38 particles with the logarithmic repulsion −ln r in a periodic 2D cell

38 identical classical particles lie in a periodic cell of area 38, which is a 1 : 2 rectangle. They and their images interact by v(r) = −ln r, in a uniform neutralizing background. Enclose e₀, the least value of the energy per particle e.

Bounds, including those on the frustration, are rounded outwards (lower ones down, upper ones up). Gaps come from the printed bounds.

The edges are 4.359, 8.718, and the wave exp(2πik·x) with indices (n₁ n₂) has k² = q/76, where q = 4n₁² + n₂². Take Ewald's split v = s + w with s = ½E₁(πr²), and let a hat denote the Fourier transform. Then e = b + ½ Σ s(r) + ½ Σ m ŵ(k). The first sum is over a particle's partners and images, averaged over particles, and the second over k ≠ 0, with m = |Σ exp(2πik·x)|²/1444. The constant is b = [−ŝ(0) − w(0)]/2 = −0.680486. Both sums are nonnegative, so e₀ ≥ −0.6805.

A Bravais lattice fits if its reciprocal basis has integer indices with determinant ±38. The best found are:
basis | q | first three r (partners) | ½ Σ s | ½ Σ m ŵ | e, at most
(2 −8) (3 7) | 80, 85 | 1.026 (2), 1.058 (2), 1.153 (2) | 0.00939 | 0.01162 | −0.65947
(4 −3) (2 8) | 73, 80 | 0.98 (2), 1.026 (2), 1.343 (2) | 0.011135 | 0.014017 | −0.65533
(1 8) (4 −6) | 68, 100 | 0.946 (2), 1.147 (2), 1.17 (2) | 0.01124 | 0.01422 | −0.65502
(4 −2) (1 9) | 68, 85 | 0.946 (2), 1.058 (2), 1.4 (2) | 0.01199 | 0.01523 | −0.65326
None of 304 numerical descents beats the first.

Following Delsarte and Yudin, move a function g(x) = Σ g_k cos(2πk·x)/38 from the first sum to the second. Both stay nonnegative if g lies below s summed over images and g_k ≥ −ŵ(k), and the bound rises by [g₀ − g(0)]/2. Linear programs find g, and Taylor bounds on boxes prove the inequality. Gaps are relative to the 0.0210 between b and the upper bound. Unused waves have g_k = 0, so their ½ Σ m ŵ is dropped, which is listed for the best trial on the same scale. The relaxed (dual) optimum can give an unused wave an impossible m ≤ −0.002, and the first with k² < 5.5 is named.
q up to | waves | lower bound | gap | dropped | violated | seconds
25 | 42 | −0.6782 | 89% | 55% | m(1 5) = −0.35 | 0.3
49 | 76 | −0.6738 | 68% | 55% | m(2 6) = −0.26 | 0.5
85 | 138 | −0.66901 | 45% | 8.8% | m(4 6) = −0.011 | 0.9
169 | 270 | −0.66036 | 4.2% | under 0.1% | m(1 13) = −0.057 | 1.1
245 | 388 | −0.66022 | 3.6% | under 0.1% | m(0 16) = −0.090 | 2.3
377 | 596 | −0.66018 | 3.4% | under 0.1% | m(4 18) = −0.075 | 3.6
So −0.66018 ≤ e₀ ≤ −0.65947.

Some waves of the best certificate, with m averaged over those related by symmetry (uncertified; 0 means zero within the solvers' tolerance):
indices | number | q | k | ŵ | ŵ + g_k | m, relaxed | m, trial
(0 1) | 2 | 1 | 0.115 | 11.6 | 11.6 | 0 | 0
(0 2) | 2 | 4 | 0.229 | 2.56 | 2.56 | 0 | 0
(1 0) | 2 | 4 | 0.229 | 2.56 | 2.56 | 0 | 0
(2 7) | 4 | 65 | 0.925 | 0.0127 | 0.00322 | 0 | 0
(1 8) | 4 | 68 | 0.946 | 0.0107 | 0.00244 | 0 | 0
(4 2) | 4 | 68 | 0.946 | 0.0107 | 0.0015 | 0 | 0
(3 6) | 4 | 72 | 0.973 | 0.00857 | 0.0011 | 0 | 0
(4 3) | 4 | 73 | 0.980 | 0.00811 | 0.00052 | 0 | 0
(2 8) | 4 | 80 | 1.026 | 0.00554 | 0 | 0.019 | 0.50
(4 4) | 4 | 80 | 1.026 | 0.00554 | 0 | 0.20 | 0
(0 9) | 2 | 81 | 1.032 | 0.00525 | 0 | 0.38 | 0
(1 9) | 4 | 85 | 1.058 | 0.00424 | 0 | 0.035 | 0
(3 7) | 4 | 85 | 1.058 | 0.00424 | 0 | 0.032 | 0.50
(4 5) | 4 | 89 | 1.082 | 0.00343 | 0 | 0.74 | 0
(2 9) | 4 | 97 | 1.130 | 0.00226 | 4.1×10⁻⁵ | 0 | 0
(0 10) | 2 | 100 | 1.147 | 0.00194 | 0 | 0.53 | 0
(3 8) | 4 | 100 | 1.147 | 0.00194 | 0.00031 | 0 | 0
(4 6) | 4 | 100 | 1.147 | 0.00194 | 0.00033 | 0 | 0
(5 0) | 2 | 100 | 1.147 | 0.00194 | 0 | 0.070 | 0
(5 1) | 4 | 101 | 1.153 | 0.00184 | 5.2×10⁻⁶ | 0 | 0.50
(1 15) | 4 | 229 | 1.736 | 4.09×10⁻⁶ | 0.00035 | 0 | 0.50
Over all waves, and from unrounded values, the trial's ½ Σ (ŵ + g_k) m is 53% of the gap, with 50% from (1 15), and its pairs' s − g is the rest.

The infinite triangular crystal has e = −0.660559. This cell provably frustrates it, by between 0.00037 and 0.0011 per particle.